Moment hierarchy for a compass-type model on the trillium lattice, K = (−1, −1)

Spins 1/2 with Pauli matrices σ = (X, Y, Z) sit on the infinite trillium lattice (a chiral cubic net with three triangles at each site). Its 3D cell has four sites (A1 to A4), and A4(0,0,−1) is A4 shifted by (0,0,−1) cells. Each cell's twelve bonds form two symmetry classes:
class 1, K₁ = −1: x-bonds A1–A4, A1–A4(0,0,−1), A2–A3, A2–A3(0,0,1) (making chains)
class 2, K₂ = −1: y-bonds A1–A2, A1–A2(0,−1,0), A1–A3, A1–A3(1,0,0), A2–A4(0,1,0), A2–A4(−1,1,0), A3–A4(−1,0,−1), A3–A4(−1,1,−1) (making a connected net)
H = Σ K σᵞᵢσᵞⱼ counts each bond once. Here γ is the bond's own axis. Bound the ground-state energy per site, e.

Bounds and proved ranges are rounded outwards (lower ends down, upper ends up), and a tiny safety margin can shift even round values. Gaps and percentages come from the printed numbers.

Let k₁, k₂ be the means of ⟨σᵞσᵞ⟩ over each class. Then e = −k₁ − 2k₂. Squares give a first bound. Products are symmetrized, so that anticommuting strings cancel, and a string outside H is bounded by ±1.
Call A1 site 0 and A4, A4(0,0,−1), A2, A3, A2(0,−1,0), A3(1,0,0) sites 1 to 6, with T₁ = X₀X₁+X₀X₂ and T₂ = Y₀Y₃+Y₀Y₄+Y₀Y₅+Y₀Y₆. For V = −4.5 + T₁ + T₂,
  0 ≤ V² = 20.25 − 9T₁ − 9T₂ + T₁² + 2T₁T₂ + T₂².
On average T₁ = 2k₁, T₂ = 4k₂, T₁² ≤ 4, T₁T₂ = 0 and T₂² ≤ 16, so −18k₁ − 36k₂ ≥ −40.25.
Multiplying by 1/18 gives e ≥ −2.2362.

Any state bounds e from above. These repeat a unit along the given cell vectors, perhaps with commuting or disjoint gates on top, so that interval arithmetic can evaluate them on the infinite lattice.
optimized unit | repeated by | e ≤
four unentangled spins | (1,0,0) (0,1,0) (0,0,1) | −2 + 10⁻⁶
four spins with 12 commuting gates exp(−iθSᶻSᶻ), one a bond, in local axes | (1,0,0) (0,1,0) (0,0,1) | −2.0620
one 16-site cluster | (1,1,1) (1,1,−1) (1,−1,1) | −2.0352
one 16-site cluster joined by four 4-site gates | (1,1,1) (1,1,−1) (1,−1,1) | −2.0587

The matrix ⟨P†Q⟩ over any list of operators is positive semidefinite in every state. A ground state averaged over symmetries keeps its energy, so entries can be equated under translations and 8 point operations, and many vanish or coincide by spin symmetries and time reversal. Optimizing over the remaining entries, or moments, is a semidefinite program, whose dual certificate is verified in interval arithmetic. The list is centred on A1, with 1 included, and reach is the sum of an operator's sites' distances from the centre, in bonds. For example, with A1, A4, A2, A4(0,0,−1) as sites 0 to 3, the matrix's real part includes
P \ Q | X₀ | X₁ | X₃ | iZ₀Y₂
X₀ | 1 | k₁ | k₁ | k₂
X₁ | k₁ | 1 | ⟨X₁X₃⟩ | 0
X₃ | k₁ | ⟨X₁X₃⟩ | 1 | 0
iZ₀Y₂ | k₂ | 0 | 0 | 1

rung | operators added (how many) | moments | e ≥ | relative gap to −2.0620 | uncertified k₁, k₂ | seconds
1 | X, Y, Z to reach 1 (21); H's own bond strings to reach 1 (6) | 13 | −2.2361 | 8.4% | 0.45, 0.89 | <0.1
2 | X, Y, Z to reach 2 (93); H's own bond strings to reach 4 (60) | 281 | −2.2361 | 8.4% | 0.45, 0.89 | 0.1
3 | other Pauli strings on bonds to reach 2 (72) | 393 | −2.0806 | 0.90% | 0.17, 0.95 | 0.2
4 | products of spins two steps apart to reach 2 (324) | 1347 | −2.0686 | 0.32% | 0.15, 0.96 | 1
5 | three-spin products to reach 2 (405) | 1347 | −2.0653 | 0.16% | 0.14, 0.96 | 2
6 | H's own bond strings to reach 6 (168); other Pauli strings on bonds to reach 4 (480); products of spins two steps apart to reach 3 (810); three-spin products to reach 3 (1053) | 6989 | −2.0639 | 0.092% | 0.13, 0.97 | 120
Three-spin products live on connected triples.

Starting from rung 5's −2.0653, each group of operators is either dropped or extended by one shell, and the extensions' gains were used to choose rung 6:
operators | e ≥ if dropped | next reach (how many) | moments | e ≥ if extended
X, Y, Z | −2.0653 | 3 (237) | 2257 | −2.0650
H's own bond strings | −2.0667 | 5 (126) | 2451 | −2.0647
other Pauli strings on bonds | −2.0655 | 3 (264) | 1921 | −2.0649
products of spins two steps apart | −2.0671 | 3 (810) | 3143 | −2.0647
three-spin products | −2.0686 | 3 (1053) | 1869 | −2.0643
Dropping three-spin products costs most, 0.0033 or 100% of that rung's gap. Of the extensions that were run, that of three-spin products gains most, 0.001 or 30% of that rung's gap. Adding other Pauli strings on bonds gained 0.1555 at first, but only 0.0002 of that is lost by dropping them now.

Rung 6 raises the −2.2362 worked out above to −2.0639, with a separate certificate that isn't printed. So −2.0639 ≤ e ≤ −2.0620. Diagonalizing 16 sites with periods (1,1,−1) (1,0,1) (1,−1,−1) gives an uncertified −2.0635. Minimizing and maximizing a mean under rung 5 and e ≤ −2.0620 bounds it too.
symmetry-averaged mean | rung 6, uncertified | best trial state | proved range
k₁ | 0.131 | 0.123 | 0.104 to 0.171
k₂ | 0.967 | 0.969 | 0.945 to 0.979

At other values of K₂, rung 5 and a state with commuting gates, its repeating unit and angles chosen afresh for each row, give these bounds, beside the rung's uncertified means:
K₂ | e ≥ | e ≤ | relative gap | k₁ | k₂
−1.75 | −3.5362 | −3.5356 | 0.017% | 0.07 | 0.99
−1.5 | −3.0425 | −3.0415 | 0.033% | 0.09 | 0.99
−1.25 | −2.5514 | −2.5497 | 0.067% | 0.11 | 0.98
−0.75 | −1.5907 | −1.5821 | 0.54% | 0.20 | 0.93
−0.5 | −1.1652 | −1.1211 | 3.9% | 0.49 | 0.68
0 | −1.0001 | −0.9999 | 0.020% | 1.00 | 0.00